A biaxial molecular magnet of spin 33/2 in a tilted field: bounds from sums of squares

A giant spin has the anisotropy D S_z² + E′(S_x² − S_y²), with D = −1 and E′ = −0.2, so that z is its easy axis and y its hard one. The Zeeman field is (40, 0, 3). On the 34 states of S = 33/2, with [S_x, S_y] = iS_z,
H = −0.2 S_x² + 0.2 S_y² − S_z² − 40 S_x − 3 S_z.
Bound the lowest eigenvalue E.

Bounds are rounded outwards (lower ones down, upper ones up). Gaps and percentages come from the printed numbers, unless stated otherwise.

A coherent state along the unit vector n has ⟨S_x²⟩ = 264 n_x² + 8.25, so ⟨H⟩ = −52.8 n_x² + 52.8 n_y² − 264 n_z² − 660 n_x − 49.5 n_z − 8.25. At n = (√0.96, 0, 0.2), E ≤ −726.06. At the unrounded minimum the curvatures of ⟨H⟩/S are 16.20 and 53.60, so harmonic fluctuations would lower its −726.064 by (√53.60 − √16.20)²/4, to −728.780 (uncertified). With m the projection on the unrounded best n, the states m = 31/2 and 29/2 lie 34.9 and 70.1 above m = 33/2, and |⟨33/2|H|29/2⟩| ≈ 13.4. Mixing m ≥ 29/2 gives E ≤ −728.549, m ≥ 25/2 gives E ≤ −728.798 and m ≥ 17/2 gives E ≤ −728.824.

Berezin–Lieb. H is an integral over coherent-state projectors, which resolve the identity, of a function found by S_x → 17.5 n_x and S_x² → 17.5·18 n_x² − 8.75. So E is at least that function's minimum on the sphere. The function is −63 n_x² + 63 n_y² − 315 n_z² − 700 n_x − 52.5 n_z + 8.75. Adding 425.25 (n² − 1) and completing squares, E ≥ 8.75 − 425.25 − 350²/362.25 − 26.25²/110.25 ≥ −760.92.

Real squares. Adding 1.4 times the Casimir S_x² + S_y² + S_z² = 288.75 gives H + 404.25 = 1.2 S_x² + 1.6 S_y² + 0.4 S_z² − 40 S_x − 3 S_z. Completing each square, E ≥ −404.25 − 20²/1.2 − 1.5²/0.4 ≥ −743.21. Equality would need the sharp values S_x ≈ 16.7, S_y = 0 and S_z = 3.75, against ΔS_y ΔS_z ≥ |⟨S_x⟩|/2 ≈ 8.35.

Complex squares are positive too, and bring in the commutators:
A = 1.218 S_x + 0.44 iS_y − 19.61, A†A = 1.483524 S_x² + 0.1936 S_y² − 47.76996 S_x − 0.53592 S_z + 384.5521,
B = 0.418 S_z − 0.78 iS_y − 1.28, B†B = 0.6084 S_y² + 0.174724 S_z² − 0.32604 S_x − 1.07008 S_z + 1.6384.
With 1.418 times the Casimir,
H + 409.4475 = 1.218 S_x² + 1.618 S_y² + 0.418 S_z² − 40 S_x − 3 S_z = A†A/1.218 + B†B/0.418 + r S_y² − 19.61²/1.218 − 1.28²/0.418,
where r = 1.618 − 0.44²/1.218 − 0.78²/0.418 ≈ 0.0035 > 0. So E ≥ −409.4475 − 19.61²/1.218 − 1.28²/0.418 ≥ −729.10.

Diagonalization gives E ≤ −728.82465, which is about 2.76 below the best coherent state's −726.064. Gaps are shares of that 2.76. The ground state's unrounded moments give ⟨A†A/1.218⟩ ≈ 0.21, ⟨B†B/0.418⟩ ≈ 0.039 and ⟨r S_y²⟩ ≈ 0.016. The harmonic estimate is too high by 1.6%. The best sums of squares of polynomials of degree d in the spin give these bounds, beside the (uncertified) moments of their dual solutions. Each row has its own certificate, which isn't printed, so d = 1 can beat the rounded squares above.
d | operators | E ≥ | gap | ⟨S_x²⟩ | ⟨S_y²⟩ | ⟨S_z²⟩ | ⟨S_x⟩ | ⟨S_z⟩ | time
1 | 4 | −729.07585 | 9.1% | 259.94 | 4.30 | 24.51 | 16.11 | 3.07 | 20 ms
2 | 9 | −728.82466 | 0.00036% | 260.34 | 4.58 | 23.83 | 16.11 | 3.10 | 50 ms
exact | – | −728.82466 | – | 260.34 | 4.58 | 23.83 | 16.11 | 3.10 | –

For other spins, with the linear terms multiplied by S/16.5, the energy, that scale and each method's gap are below. The row S = 33/2 uses the figures above, and the others unrounded ones.
S | E ≤ | scale | Berezin–Lieb | real squares | d = 1 | d = 2
4 | −44.41 | 0.572 | 1398% | 592% | 42% | ≤0.01%
8 | −173.53 | 1.27 | 1233% | 543% | 19% | ≤0.01%
33/2 | −728.82 | 2.76 | 1163% | 521% | 9.1% | 0.00036%
33 | −2897.23 | 5.66 | 1132% | 511% | 4.5% | ≤0.01%
66 | −11552.46 | 11.4 | 1118% | 507% | 2.2% | ≤0.01%